A strict-correlation bound on the ground state of three electrons hopping on 7 sites of a square lattice

A finite lattice model has three spin-polarized electrons, at most one per site. The sites are A (2,0), B (3,0), C (0,1), D (1,1), E (2,1), F (1,2), G (2,2):

      A B
  C D E
    F G

The Coulomb pair energy 100/r is rounded to w = 100, 71, 50, 45, 35, 32 at squared distances r² = 1, 2, 4, 5, 8, 10. A trap 10r² around E gives the rounded site energies v = A 10, B 20, C 40, D 10, E 0, F 20, G 10. With n_i counting the particles on site i, the Hamiltonian is Ĥ = T + Σ v_i n_i + W, where W is the total repulsion and T hops with amplitude −t = −15 along the bonds AB, AE, CD, DE, DF, EG, FG. E₀ is its lowest eigenvalue.

Bounds are rounded outwards (lower ones down, upper ones up). Gaps come from the printed numbers.

The pair energies are
    B  C   D   E   F   G
A 100 45  71 100  45  50
B     32  45  71  35  45
C        100  50  71  45
D            100 100  71
E                 71 100
F                    100

Upper bounds. Without hopping, the best configuration (list of occupied sites) is BCG, with repulsion 32 + 45 + 45 = 122 and site energy 70, so E₀ ≤ 192. A trial vector from diagonalizing 35 states gives E₀ ≤ 156.24, with ⟨n⟩ = A 0.31, B 0.68, C 0.67, D 0.32, E 0.12, F 0.13, G 0.77. Gaps are relative to the 35.76 that hopping gains.

Lower bounds. For any potential u, Ĥ = (T + Σ (v_i + u_i) n_i) + (W − Σ u_i n_i). The first part describes free fermions, and is at least the sum of its lowest filled levels, which are rounded down here. The second is classical, and is at least its minimum over the 35 configurations.
1. Take u = 0. The filled levels sum to −25.85 − 3.60 + 6.75 = −22.70. The classical minimum is 122, at BCG. So E₀ ≥ 99.30 (gap 159%).
2. Take u = −v, which leaves bare hopping. The filled levels sum to −34.15 − 17.79 − 9.63 = −61.57. The classical minimum is 122 + 70 = 192, at BCG. So E₀ ≥ 130.43 (gap 72%).
3. Take the mean field of the trial occupations, Σ_{j≠i} w_ij ⟨n_j⟩, rounded and shifted: u = (62, 0, 3, 84, 116, 88, 9). The filled levels sum to 13.81 + 16.01 + 38.55 = 68.37. The classical minimum is 216 − 266 = −50, at AEF. So E₀ ≥ 18.37 (gap 386%).
4. Maximize over u, which is Kohn–Sham theory with the strictly correlated functional, and round: u = (20, 0, 1, 42, 45, 25, 12). The filled levels sum to 2.43 + 10.28 + 28.47 = 41.18. The classical minimum is 140 − 33 = 107, at ACG (tied with BCE, BDG and BEF). So E₀ ≥ 148.18 (gap 23%).

Before u is rounded, mixtures of the free ground states and of the classical minima share one density, A 0.39, B 0.61, C 0.45, D 0.39, E 0.22, F 0.17, G 0.78 (uncertified; rounding makes them total 3.01). The determinant of the filled levels is itself a trial state, with energy at most 163.4. The gap of 8.06 has two sources: the trial vector lies 3.03 above step 4's sum of levels and 5.03 above its classical minimum. Eight of the vector's likeliest configurations are
configuration | repulsion W | Σu | W − Σu above its minimum | probability
BCG | 32 + 45 + 45 = 122 | 13 | 2 | 0.311
BDG | 45 + 45 + 71 = 161 | 54 | 0 | 0.186
ACG | 45 + 50 + 45 = 140 | 33 | 0 | 0.170
ADG | 71 + 50 + 71 = 192 | 74 | 11 | 0.069
BCE | 32 + 71 + 50 = 153 | 46 | 0 | 0.063
BCF | 32 + 35 + 71 = 138 | 26 | 5 | 0.055
ACF | 45 + 45 + 71 = 161 | 46 | 8 | 0.028
BDF | 45 + 35 + 100 = 180 | 67 | 6 | 0.024

Changing the hopping, with u optimized anew and each gap relative to that hopping's gain:
t | E₀ ≥, with u = 0 | E₀ ≥, best u | E₀ ≤ | gap
2 | 140.2 | 190.611 | 190.781 | 14%
5 | 133.2 | 183.61 | 185.59 | 31%
15 | 99.3 | 148.18 | 156.24 | 23%
20 | 80.5 | 129.57 | 138.65 | 17%
50 | −38.4 | 12.64 | 22.97 | 6.1%
200 | −651.4 | −599.04 | −586.96 | 1.6%